Effective mass along ∇x from the ground state's density, in a body-centred tetragonal lattice with space group I4₁cd

In the infinite continuum, H = −∇² + (∇²√ρ)/√ρ has ground state √ρ, where

ρ = 1 + 0.2 C₁ − 0.9 C₂
C₁ = sin 2x sin y cos z − sin x sin 2y sin z
C₂ = cos x cos y cos 2z

The coordinates are the phases of the reciprocal basis vectors, in which ∇² = ∂x² + ∂y² + 1.5∂z². For small k along ∇x the lowest band is φ|k|². Bound φ = m/m*, which is also a mean-field condensate's superfluid fraction at this density.

Bounds and percentage ranges are rounded outwards (lower limits down, upper ones up). Percentages come from the printed numbers.

For periodic u, the state √ρ exp(iκ(x + u)) has energy κ²J, where J = ⟨ρ|∇(x + u)|²⟩ is a mean over the cell. The best u is exact to order κ², so φ = min J. Subdividing the cell proves 0.09 ≤ ρ ≤ 1.91, so φ ≥ 0.09. By Cauchy–Schwarz, any conserved current also gives a lower bound. A uniform one gives φ ≥ 1/⟨1/ρ⟩ ≥ 0.83, and straight streamlines (Leggett) the mean of each line's harmonic mean, φ ≥ 0.86. At fixed x, ρ averages to 1, so no u(x) improves on φ ≤ 1.

Any u has a residual r = ∇·ρ∇(x + u), and correcting it would lower J by exactly ⟨r (−∇·ρ∇)⁻¹ r⟩. Replacing ρ there by its extremes puts the minimum between J − R/0.09 and J − R/1.91, where R = ⟨r (−∇²)⁻¹ r⟩. These 30 waves are needed, with −∇²f = tf:

wave | t | mean square
f₁ = cos 2x sin y cos z | 6.5 | 1/8
f₂ = cos x sin 2y sin z | 6.5 | 1/8
f₃ = sin x cos y cos 2z | 8 | 1/8
f₄ = sin y sin z | 2.5 | 1/4
f₅ = sin 2x | 4 | 1/2
f₆ = cos 2x sin y sin z | 6.5 | 1/8
f₇ = cos x sin 2y cos z | 6.5 | 1/8
f₈ = sin 2x cos 2y | 8 | 1/4
f₉ = sin x cos y sin 2z | 8 | 1/8
f₁₀ = sin 2x cos 2z | 10 | 1/4
f₁₁ = sin 3y sin z | 10.5 | 1/4
f₁₂ = cos 3x sin 2y cos z | 14.5 | 1/8
f₁₃ = cos 2x sin 3y sin z | 14.5 | 1/8
f₁₄ = sin y sin 3z | 14.5 | 1/4
f₁₅ = sin 4x | 16 | 1/2
f₁₆ = sin 3x cos y sin 2z | 16 | 1/8
f₁₇ = sin x cos 3y sin 2z | 16 | 1/8
f₁₈ = cos 2x sin y sin 3z | 18.5 | 1/8
f₁₉ = cos x sin 2y cos 3z | 18.5 | 1/8
f₂₀ = sin 4x cos 2y | 20 | 1/4
f₂₁ = sin 2x cos 4y | 20 | 1/4
f₂₂ = sin 4x cos 2z | 22 | 1/4
f₂₃ = sin 3y sin 3z | 22.5 | 1/4
f₂₄ = sin 3x cos 3y sin 2z | 24 | 1/8
f₂₅ = sin 4x cos 2y cos 2z | 26 | 1/8
f₂₆ = sin 2x cos 4y cos 2z | 26 | 1/8
f₂₇ = cos 3x sin 2y cos 3z | 26.5 | 1/8
f₂₈ = cos 2x sin 3y sin 3z | 26.5 | 1/8
f₂₉ = sin 2x cos 4z | 28 | 1/4
f₃₀ = sin 2x cos 2y cos 4z | 32 | 1/8

∇x·∇C₁ = 2 f₁ − f₂ and ∇x·∇C₂ = −f₃. So u = 0 has r = 0.4 f₁ − 0.2 f₂ + 0.9 f₃ and R = 0.4²×(1/8)/6.5 + 0.2²×(1/8)/6.5 + 0.9²×(1/8)/8 ≈ 0.01650, giving 0.816 ≤ φ ≤ 0.992, which gains nothing from below. Next vary u in f₁, f₂ and f₃.

−∇·(C₁∇f₁) = (1/2) f₉ + f₁₅ − f₁₆ − f₁₇ − (5/4) f₂₀ + (11/8) f₂₂ + (3/2) f₂₄ − (13/8) f₂₅
−∇·(C₂∇f₁) = (5/16) f₇ + (13/16) f₁₂ + (17/16) f₁₉ + (25/16) f₂₇
−∇·(C₁∇f₂) = −(1/4) f₅ + (1/2) f₉ + (5/8) f₁₀ + f₁₆ − f₁₇ + (5/4) f₂₁ − (3/2) f₂₄ − (13/8) f₂₆
−∇·(C₂∇f₂) = −(1/16) f₄ − (5/16) f₆ − (9/16) f₁₁ − (13/16) f₁₃ + (13/16) f₁₄ + (17/16) f₁₈ + (21/16) f₂₃ + (25/16) f₂₈
−∇·(C₁∇f₃) = (1/4) f₄ − (1/2) f₆ + (1/2) f₇ + (3/4) f₁₁ − f₁₂ − f₁₃ − f₁₄ + (5/4) f₁₈ + (5/4) f₁₉ − (3/2) f₂₃ − (7/4) f₂₇ + (7/4) f₂₈
−∇·(C₂∇f₃) = (1/4) f₅ + (1/2) f₈ + (7/4) f₂₉ + 2 f₃₀

With coefficients c₁, c₂ and c₃, J = 1 − 0.1 c₁ + 0.05 c₂ − 0.225 c₃ + 0.8125 c₁² + 0.8125 c₂² + c₃². Near its minimum, u = 0.06 f₁ − 0.03 f₂ + 0.11 f₃ has J ≈ 0.98351 and
r = 0.01 f₁ − 0.005 f₂ + 0.02 f₃ − 0.0038125 f₄ + 0.02325 f₅ + 0.0194375 f₆ + 0.005875 f₇ + 0.0495 f₈ − 0.003 f₉ + 0.00375 f₁₀ − 0.0013125 f₁₁ + 0.065875 f₁₂ + 0.0439375 f₁₃ + 0.0000625 f₁₄ − 0.012 f₁₅ + 0.018 f₁₆ + 0.006 f₁₇ − 0.0561875 f₁₈ + 0.029875 f₁₉ + 0.015 f₂₀ + 0.0075 f₂₁ − 0.0165 f₂₂ − 0.0024375 f₂₃ − 0.027 f₂₄ + 0.0195 f₂₅ − 0.00975 f₂₆ + 0.122875 f₂₇ − 0.0806875 f₂₈ + 0.17325 f₂₉ + 0.198 f₃₀.
Then R ≈ 0.000787 (its largest parts being 34% from f₂₉, 19% from f₃₀ and 9.7% from f₈), so 0.9747 ≤ φ ≤ 0.9831. The best u has the symmetry of ∇x·∇ρ, and all such waves up to a cutoff give:

symmetrized waves in u | J ≤ | φ ≥ | φ ≤ | width/(1 − φ) | time
11 with t ≤ 8 | 0.9834 | 0.9758 | 0.9830 | 41% | 0.7 ms
25 with t ≤ 14.5 | 0.9833 | 0.9762 | 0.9830 | 39% | 0.7 ms
65 with t ≤ 26.5 | 0.9831 | 0.9775 | 0.9829 | 31% | 1 ms
148 with t ≤ 50 | 0.98256 | 0.98183 | 0.98252 | 3.9% | 2 ms
328 with t ≤ 82.5 | 0.98248 | 0.98235 | 0.98248 | 0.74% | 4 ms
428 with t ≤ 100 | 0.982472 | 0.982392 | 0.982468 | 0.43% | 8 ms

So 1.017844 ≤ m*/m ≤ 1.017924. Second order in ρ − 1 gives 1 − 0.01650, which is provably too high, by 5.8% to 6.3% of 1 − φ. Along ∇z, φ lies in [0.9106, 0.9110], so that direction is heavier.

Changing the modulation gives:

ρ | second order | certified φ
1 + 0.1 C₁ − 0.45 C₂ | 0.9959 | [0.9958, 0.9959]
1 − 0.9 C₂ | 0.9873 | [0.9865, 0.9866]
1 + 0.2 C₁ | 0.9962 | [0.9961, 0.9962]